Effective mass along ∇x from the ground state's density, in a rhombohedral lattice with space group R3̄m

In the infinite continuum, H = −∇² + (∇²√ρ)/√ρ has ground state √ρ, where

ρ = 1 − 0.4 C₁ + 0.25 C₂
C₁ = cos 3z
C₂ = cos(x + z) + cos(y − z) + cos(x − y − z)

The coordinates are the phases of the reciprocal basis vectors, in which ∇² = ∂x² + ∂x∂y + ∂y² + 0.1∂z². For small k along ∇x the lowest band is φ|k|². Bound φ = m/m*, which is also a mean-field condensate's superfluid fraction at this density.

Bounds are rounded outwards (lower ones down, upper ones up). Percentages come from the printed numbers.

For periodic u, the state √ρ exp(iκ(x + u)) has energy κ²J, where J = ⟨ρ|∇(x + u)|²⟩ is a mean over the cell. The best u is exact to order κ², so φ = min J. Subdividing the cell proves 0.17 ≤ ρ ≤ 1.83, so φ ≥ 0.17. By Cauchy–Schwarz, any conserved current also gives a lower bound. A uniform one gives φ ≥ 1/⟨1/ρ⟩ ≥ 0.78. At fixed x, ρ averages to 1, so no u(x) improves on φ ≤ 1.

Any u has a residual r = ∇·ρ∇(x + u), and correcting it would lower J by exactly ⟨r (−∇·ρ∇)⁻¹ r⟩. Replacing ρ there by its extremes puts the minimum between J − R/0.17 and J − R/1.83, where R = ⟨r (−∇²)⁻¹ r⟩. These nine waves are needed, with −∇²f = tf:

wave | t | mean square
f₁ = sin(x + z) | 1.1 | 1/2
f₂ = sin(y − z) + sin(x − y − z) | 1.1 | 1
f₃ = sin(x − 2z) | 1.4 | 1/2
f₄ = sin(y + 2z) + sin(x − y + 2z) | 1.4 | 1
f₅ = sin(x + 4z) | 2.6 | 1/2
f₆ = sin(y − 4z) + sin(x − y − 4z) | 2.6 | 1
f₇ = sin(2x − y) + sin(x + y) | 3 | 1
f₈ = sin(2x + 2z) | 4.4 | 1/2
f₉ = sin(2y − 2z) + sin(2x − 2y − 2z) | 4.4 | 1

∇x·∇C₁ = 0 and ∇x·∇C₂ = −f₁ − 0.5 f₂. So u = 0 has r = −0.25 f₁ − 0.125 f₂ and R = 0.25²×(1/2)/1.1 + 0.125²×1/1.1 ≈ 0.04261, giving 0.749 ≤ φ ≤ 0.977, which gains nothing from below. Next vary u in f₁ and f₂.

−∇·(C₁∇f₁) = (2/5) f₃ + (7/10) f₅
−∇·(C₂∇f₁) = (7/20) f₄ + (3/4) f₇ + (11/10) f₈
−∇·(C₁∇f₂) = (2/5) f₄ + (7/10) f₆
−∇·(C₂∇f₂) = (7/10) f₃ − (7/20) f₄ + (3/4) f₇ + (11/10) f₉

With coefficients c₁ and c₂, J = 1 + 0.25 c₁ + 0.25 c₂ + 0.55 c₁² + 1.1 c₂². Near its minimum, u = −0.23 f₁ − 0.11 f₂ has J ≈ 0.9574 and
r = 0.003 f₁ − 0.004 f₂ − 0.01755 f₃ − 0.0071 f₄ − 0.0644 f₅ − 0.0308 f₆ + 0.06375 f₇ + 0.06325 f₈ + 0.03025 f₉.
Then R ≈ 0.00334 (its largest parts being 41% from f₇, 24% from f₅ and 14% from f₈), so 0.937 ≤ φ ≤ 0.956. The best u has the symmetry of ∇x·∇ρ, and all such waves up to a cutoff give:

symmetrized waves in u | J ≤ | φ ≥ | φ ≤ | width/(1 − φ) | time
3 with t ≤ 1.1 | 0.958 | 0.937 | 0.956 | 41% | 0.7 ms
7 with t ≤ 2.6 | 0.957 | 0.942 | 0.955 | 28% | 0.5 ms
16 with t ≤ 4.1 | 0.9542 | 0.9497 | 0.9538 | 8.7% | 0.7 ms
36 with t ≤ 8.1 | 0.95324 | 0.95276 | 0.95320 | 0.94% | 9 ms
81 with t ≤ 14 | 0.953142 | 0.953098 | 0.953138 | 0.085% | 1 ms
181 with t ≤ 25.1 | 0.9531310 | 0.9531289 | 0.9531308 | 0.0041% | 11 ms
403 with t ≤ 43.4 | 0.95313040 | 0.95313033 | 0.95313040 | 0.00015% | 27 ms

So 1.04917438 ≤ m*/m ≤ 1.04917447. Second order in ρ − 1 gives 1 − 0.04261, which is provably too high, by about 9.1% of 1 − φ. Along ∇z, φ lies in [0.9019, 0.9020], so that direction is heavier.

Changing the modulation gives:

ρ | second order | certified φ
1 − 0.2 C₁ + 0.125 C₂ | 0.9893 | [0.9891, 0.9892]
1 + 0.25 C₂ | 0.9574 | [0.9547, 0.9548]
1 − 0.4 C₁ | 1 | 1